H in a trap and in an electric field of 0.4: a short moment bootstrap, with its complete proof

An electron moves at distance r from a nucleus of charge 1 fixed at the origin. A harmonic trap of frequency 0.6 is centred on the origin. An electric field of 0.4 is parallel to z. E is the ground-state energy. In atomic units
  H = −∇²/2 + V, with V = −1/r + 2z/5 + 9r²/50.
A large variational calculation gives a computed E, which guides the searches but is not used in the proofs. The task is to bound E from both sides without a basis set, by a proof that can be checked by hand.

The configurations are |z| ≤ r. The lowest state is unique and has no nodes, so it is a function of r and z. With Δ = ∇²,
  |∇r|² = 1, |∇z|² = 1, ∇r·∇z = z/r, Δr = 2/r, Δz = 0.

Let ψ be the lowest state, ⟨X⟩ the mean of X with weight |ψ|², and g = ∇ ln ψ. For any function f, ⟨f(H − E)⟩ = 0, which after integrating by parts reads
  ⟨f|g|²/2 + f(V − E) − Δf/4⟩ = 0.
For any vector field Y, integrating by parts gives
  ⟨Y·g + div Y/2⟩ = 0,
where div(h∇v) = ∇h·∇v + hΔv. Here Y and ∇f must stay bounded near the charges, have no jumps, and grow at most like a power, so that no boundary term is left. The bootstrap keeps a few of these identities, forgets that they come from a wave function, and allows any probability distribution of the configuration and of g that satisfies them. The bound is the lowest energy of any allowed distribution. An identity that this distribution already satisfies can't improve it alone. One that it violates may not either, if other distributions tie with it. To prove a bound, add the identities with multipliers, so that f and Y become sums. Completing the square in g gives
  ⟨f(V − E) − Δf/4 + div Y/2 − |Y|²/(2f)⟩ ≤ 0, provided that f ≥ 0.
So if the function in these brackets is nowhere negative with E₀ in place of E, then (E − E₀)⟨f⟩ ≥ 0, and E ≥ E₀. “Proved” means that this was verified rigorously for all configurations by Bernstein subdivision. Proved bounds are rounded outwards. Limits are for ε → 0⁺, and a vanishing probability can still add to a mean that is large there. The distributions are rounded, so they meet even the kept identities only to within about 3% of their terms.

Each round scans a list of 18 simple identities for single additions, taking each f with its matching Y. It also looks for groups, by adding all the identities up to some degree and, if they gain, dropping the least useful in turn. It sets aside additions that gain too little, are numerically doubtful, or would bring more than 6 new identities or 9 in all. Of the rest it keeps the one with the largest estimate of ln(old gap/new gap)/(n + 1), even if another has a better bound. Here n is the number of identities added, and the gap is to the computed E. Any other additions shown are picked afterwards, and only if their bounds are worse and don't nearly tie. The tests on the distributions also come afterwards, and play no part in the choice.

Start with (1) and (2):
  (1) f = 1: ⟨|g|²⟩/2 − ⟨1/r⟩ + 2⟨z⟩/5 + 9⟨r²⟩/50 − E = 0.
  (2) Y = ∇r: ⟨∇r·g⟩ + ⟨1/r⟩ = 0.
With f = 1 and Y = ∇r, E ≥ −0.73 is proved.
The allowed distribution with the lowest energy is about this one (computed), which no wave function has:
  probability 1 at r = 1.11, z = −1.11 (along −z), with g = −∇r
  probability 0.1ε at r = ε, z = ε (at the origin, along +z), with g = −∇r

Round 1. Some of the candidate identities, tested on this distribution with E = −0.73:
  (3) Y = ∇z: ⟨∇z·g⟩ = 0.
    Here the left side is 1.00.
  (4) Y = z∇r: ⟨z∇r·g⟩ + 3⟨z/r⟩/2 = 0.
    Here the left side is 1.11 − 1.50 ≈ −0.39.
  (5) Y = z∇z: ⟨z∇z·g⟩ + 1/2 = 0.
    Here the left side is −1.11 + 0.50 ≈ −0.61.
  (6) Y = r∇r: ⟨r∇r·g⟩ + 3/2 = 0.
    Here the left side is −1.11 + 1.50 ≈ 0.39.
Adding identities to those kept so far would give (computed):
  (3), (4), (5) and (6): E ≥ −0.31
  (5): E ≥ −0.61
  (3): E ≥ −0.48
Keep (3), (4), (5) and (6). Leaving one of them out would give, for example (computed):
  (3), (4) and (5) alone: E ≥ −0.44
  (3), (4) and (6) alone: E ≥ −0.35
With none left out, the optimum is near f = 1 and Y = (1 + 0.322r + 0.127z)∇r + (0.347 − 0.0512z)∇z. To more digits, its bound is −0.306.
The search goes on, and adds identities in two more rounds. A short proof is then sought for each round in turn, from the last back, and this is the latest round that gives one. The best bound proved along the way, by Bernstein subdivision, is E ≥ −0.2592, with f = 1 + 0.032r² and Y = (1 + 0.263r + 0.2075z + 0.12r² − 0.04rz)∇r + (0.329 − 0.054z)∇z.

No short proof is found for E₀ = −0.31, so settle for E₀ = −0.33. Try larger and larger scales for the multipliers, rounding them to whole numbers one at a time and optimizing the rest again. The shortest proof found has f = 18 and Y = (18 + 6r + 2z)∇r + (6 − z)∇z. Then
  Δf = 0
  div Y = 36/r + 17 + 6z/r
  |Y|² = (18 + 6r + 2z)² + (6 − z)² + 2z(18 + 6r + 2z)(6 − z)/r
  U = f(V − E₀) − Δf/4 + div Y/2 = 14.44 + 3z/r + 7.2z + 3.24r²
No term of f is negative, so it remains to show that 2fU ≥ |Y|². Multiply by D = 25r, which is positive:
  2DU = 722r + 150z + 360rz + 162r³
  D|Y|² = 9000r + 5400z + 5400r² + 3300rz − 300z² + 900r³ + 600r²z − 175rz² − 100z³
  N = D(2fU − |Y|²) = 3996r − 2700z − 5400r² + 3180rz + 300z² + 2016r³ − 600r²z + 175rz² + 100z³
N/(Df²) is lowest near r = 1.5, z = −0.78, so try simple squares, including some that are small there, along with factors that can't be negative in any configuration, and choose among them by linear programming:
  N = 26(8 − 5r)²(r − z) + 116(3 − 2r)²(r − z) + 51r(5 − 4r − z)² + 2(4 + 29r² + 50z²)(r + z) + (109 + 24r)(r + z)² + 5r + 3r² + 191z² + 4r³
In the final forms, every term is a product of squares and of factors that are nonnegative in the allowed ranges, so N ≥ 0 everywhere, and E ≥ −0.33.

For an upper bound, try ψ = P exp(−S), with S = αr and P a polynomial. With the parameters optimized (computed), a constant polynomial gives −0.1445. Add up to three more terms, one at a time, for as long as each closes at least 5% of the gap to the computed E and leaves the working short.
For the first of them, eight candidates are tried. The best, and a few of those that do clearly worse, would give:
  z: −0.2160
  rz²: −0.1517
  r²: −0.1667
  r²z: −0.1647
Keep z.
The other seven are tried for the next term, and are listed in the same way:
  r²: −0.2248
  z²: −0.2165
  rz²: −0.2163
  rz: −0.2166
Keep r².
The other six are tried for the next term, and are listed in the same way:
  r³: −0.2249
  r²z: −0.2351
  z²: −0.2296
  r: −0.2383
Keep r.

Take S = 3r/2 and P = 6 − 3z − r² + 4r. By the variational principle E ≤ ⟨WP² + |∇P|²/2⟩/⟨P²⟩, where ⟨X⟩ is now the mean of X with weight exp(−2S). Here
  W = V + ΔS/2 − |∇S|²/2 = 1/(2r) − 9/8 + 2z/5 + 9r²/50
  P² = 36 + 48r − 36z + 4r² − 24rz + 9z² − 8r³ + 6r²z + r⁴
  |∇P|²/2 = 25/2 − 12z/r − 8r + 6z + 2r²
Averaged over directions, z → 0, z² → r²/3 and z³ → 0. The radial integral has the weight r², with r from 0 to ∞. Every integrand is then a polynomial times an exponential, and ∫rⁿ exp(−kr) = n!/kⁿ⁺¹.
With the exact means, ⟨P²⟩ = 80 and ⟨WP² + |∇P|²/2⟩ = −1427/75, which proves E ≤ −0.2378.

Together, −0.33 ≤ E ≤ −0.2378, a window of 0.0922.